Low levels of the arctan-regularized Coulomb potential in six dimensions, bounded by tangent power laws

In the continuum in six dimensions, H = −½∇² + V(r) in atomic units, with V(r) = −arctan(4r)/r. A level (n,ℓ) has n radial nodes and angular momentum ℓ. Bound (0,0), (0,1), (1,0), (1,1), (0,3), (2,0), (1,2), (2,1) and (1,3), with errors relative to each level's binding energy.

Bounds are rounded outwards (lower ones down, upper ones up). Errors and gaps come from the printed numbers.

Here V′ = arctan(4r)/r² − 4/(r(1 + 16r²)) is positive, and V″ = 8(1 + 32r²)/(r²(1 + 16r²)²) − 2 arctan(4r)/r³. If V is a convex function of h(r), each tangent c + a h lies below V and bounds every level from below, by min–max. Concavity gives upper bounds. Any contact radius t is valid. The tables round the best t, and give the tangent's a and c, the level in the potential a h, and the bound that results. Errors are measured from the middle of the node count's intervals, in the last table.

For h = −1/r, rV″ + 2V′ = 128r/(1 + 16r²)² is positive, so V is convex in h. Then a = arctan(4t) − 4t/(1 + 16t²) and c = −4/(1 + 16t²). The Coulomb levels give E ≥ c − 0.5a²/N², with N = n + ℓ + 2.5. This is best where t³V′ = t arctan(4t) − 4t²/(1 + 16t²) equals N².
level | N | t | a | c | level of a h | lower | error
(0,0) | 2.5 | 4.3 | 1.45478 | −0.01348 | −0.16931 | −0.1828 | 1.8%
(0,1) | 3.5 | 8.1 | 1.509107 | −0.003807 | −0.092955 | −0.09677 | 0.65%
(1,0) | 3.5 | 8.1 | 1.50911 | −0.00381 | −0.09296 | −0.0968 | 2.9%
(1,1) | 4.5 | 13.2 | 1.532927 | −0.001434 | −0.058021 | −0.05946 | 1.2%
(0,3) | 5.5 | 19.6 | 1.545289 | −0.0006507 | −0.0394697 | −0.040121 | 0.16%
(2,0) | 4.5 | 13.2 | 1.5329 | −0.00143 | −0.05802 | −0.0595 | 3.0%
(1,2) | 5.5 | 19.6 | 1.5453 | −0.000651 | −0.039470 | −0.04013 | 0.63%
(2,1) | 5.5 | 19.6 | 1.5453 | −0.000651 | −0.039470 | −0.04013 | 1.4%
(1,3) | 6.5 | 27 | 1.5523 | −0.000343 | −0.028516 | −0.02886 | 0.35%

For h = r², rV″ − V′ = 4(3 + 80r²)/(r(1 + 16r²)²) − 3 arctan(4r)/r² is negative, so V is concave in h. Then a = 0.5 arctan(4t)/t³ − 2/(t²(1 + 16t²)) and c = 2/(1 + 16t²) − 1.5 arctan(4t)/t. The oscillator gives E ≤ c + M√(0.5a), with M = 4n + 2ℓ + 6. This is best where t³V′ = t arctan(4t) − 4t²/(1 + 16t²) equals 0.25M².
level | M | t | a | c | level of a h | upper | error
(0,0) | 6 | 6 | 0.0034434 | −0.3788 | 0.2490 | −0.129 | 28%
(0,1) | 8 | 10.5 | 0.00065790 | −0.21987 | 0.14510 | −0.0747 | 22%
(1,0) | 10 | 16.2 | 0.0001811 | −0.14354 | 0.09516 | −0.0483 | 49%
(1,1) | 12 | 23 | 0.000063658 | −0.101498 | 0.067701 | −0.0337 | 43%
(0,3) | 12 | 23 | 0.000063658 | −0.101498 | 0.067701 | −0.0337 | 16%
(2,0) | 14 | 32 | 0.00002373 | −0.07314 | 0.04822 | −0.0249 | 57%
(1,2) | 14 | 32 | 0.00002373 | −0.07314 | 0.04822 | −0.0249 | 38%
(2,1) | 16 | 41 | 0.000011307 | −0.05717 | 0.03804 | −0.0191 | 52%
(1,3) | 16 | 41 | 0.000011307 | −0.05717 | 0.03804 | −0.0191 | 34%

A validated node count gives the true levels. They are shown with the gap between the best bounds above, the uncertified mean radius, and the local power 1 + rV″/V′ there:
level | E between | envelope gap | ⟨r⟩ | power
(0,0) | −0.17961 and −0.17960 | 30% | 5.21 | −0.94
(0,1) | −0.096145 and −0.096144 | 23% | 9.31 | −0.96
(1,0) | −0.09411 and −0.09410 | 52% | 11.2 | −0.97
(1,1) | −0.058759 and −0.058758 | 44% | 17.1 | −0.98
(0,3) | −0.0400557 and −0.0400555 | 16% | 21.4 | −0.98
(2,0) | −0.05779 and −0.05778 | 60% | 19.0 | −0.98
(1,2) | −0.039880 and −0.039879 | 38% | 24.4 | −0.99
(2,1) | −0.039593 and −0.039592 | 53% | 26.8 | −0.99
(1,3) | −0.028759 and −0.028758 | 34% | 32.9 | −0.99

Of the eight steps between these levels in order of energy, the envelopes prove (0,0) < (0,1).